Ground state of 23 particles with the Coulomb repulsion 1/r on an open cylinder

23 identical classical particles lie on the cylinder ρ = 1, 0 ≤ z ≤ 2 (ρ is the distance from the z axis). Each of the 253 pairs adds v = 1/r, with r the straight-line distance. Enclose the lowest energy E₀ over all configurations.

Bounds, including the cost of any other n, are rounded outwards (lower ones down, upper ones up). Gaps come from the printed bounds.

The tangent in r² at r = 2.04 gives v ≥ 0.73529 − 0.058896r² (rounded outwards). All points lie in a ball of squared radius 2, so Σ_pairs r² ≤ 1058, and E₀ ≥ 123.7. A regular 23-gon at ρ = 1 has the distances 0.272, 0.54, 0.797, 1.039, 1.262, 1.462, 1.634, 1.776, 1.885, 1.958, 1.995. Unrounded, they give v = 3.67, 1.85, 1.26, 0.962, 0.792, 0.684, 0.612, 0.563, 0.531, 0.511, 0.501, so E₀ ≤ 275.

The best of 600 numerical descents (point group C2v), with its particles grouped by place on the meridian, and with distances and energies from the unrounded positions:
particles | ρ | z | azimuths φ (°) | nearest r | Σv within
9 | 1 | 0 | 0 40 80 120 160 200 240 280 320 | 0.68 to 0.69 | 29.92389
5 | 1 | 1 | 68 140 212 284 356 | 1 to 1.06 | 6.88200
9 | 1 | 2 | 0 40 80 120 160 200 240 280 320 | 0.68 to 0.69 | 29.92389
Pairs between rows add 28.91775 (1 with 2), 33.80239 (1 with 3), 28.91775 (2 with 3). The total, verified and rounded up, gives E₀ ≤ 158.3677.

Let K(x, x′) = Σ_m K_m(s, s′) cos m(φ − φ′), s being the place on the meridian. If each K_m is a positive semidefinite form in a few functions of s, then Σ_ij K, with i = j included, is a sum of squares. Subtracting it and sharing the one-body terms among the pairs gives E₀ ≥ 253 min [v − 2K(x, x′) + W(x) + W(x′)] with W = −K(x, x)/22. With functions adapted to the trial configuration above, a semidefinite program picks K at sampled positions, and the minimum is then bounded rigorously on small cells that cover all positions. Its dual, the relaxed optimum, is a pair distribution that no configuration need have. The table gives its (uncertified) particle count and mean z in zones cut midway between the rows above. Gaps are relative to 23a|v′(a)| = 33.7, with a = 0.682 the median nearest distance.
functions for m = 0, 1, … | relaxed optimum | lower bound | gap | seconds
4 3 2 | 10.52 at ≈0, 1.95 at 1, 10.53 at 2 | 146.7 | 35% | 4.5
5 4 3 3 1 | 10.3 at ≈0, 2.41 at 1, 10.29 at 2 | 153.52 | 14% | 5.8
6 5 5 5 4 3 2 | 9.35 at ≈0, 4.3 at 1, 9.35 at 2 | 157.736 | 1.9% | 6.4
8 7 7 7 6 6 5 5 3 3 | 9.02 at ≈0, 4.97 at 1, 9.01 at 2 | 158.3568 | 0.032% | 7.1
11 10 9 9 9 9 8 8 7 6 5 4 3 | 9.01 at ≈0, 4.98 at 1, 9.01 at 2 | 158.3584 | 0.028% | 12

A harmonic costs nothing on a thin ring where its own sum vanishes. On the trial's first row of 9, the unrounded angles give Σ_ij cos m(φ − φ′) = 2×10⁻⁵, 5×10⁻⁹, 3×10⁻⁷, 0.003, 0.004, 7×10⁻⁷, 9×10⁻⁸, 0.001, 80.97, 0.001, 8×10⁻⁸, 8×10⁻⁶ for m = 1 to 12. Most of the best kernel's gap of 0.0093 is lost in passing from sampled positions to whole cells.

The number n of particles with 0.5 < z < 1.5 is 5 in the trial and 4.98 in the best kernel's relaxed optimum. Once n is fixed, pairs with two, one or no particles there can have separate minima. For n = 5 a new kernel gives 10 × 0.6185469 + 90 × 0.6307003 + 153 × 0.6236125 ≥ 158.3612. One more kernel is made for n = 0 to 4 together and one for n = 6 to 23 together (48 s in all), and each n takes the best bound from any kernel, the earlier ones included:
n | E, at least
0 to 2 | 159.4149
3 | 159.0340
4 | 158.5687
5 | 158.3612
6 | 158.7309
7 | 159.3513
8 to 23 | 159.9969
Every ground state thus has n = 5, and any other n costs at least 0.2 more. In all, 158.3612 ≤ E₀ ≤ 158.3677, a gap of 0.019% against the tangent's 103%.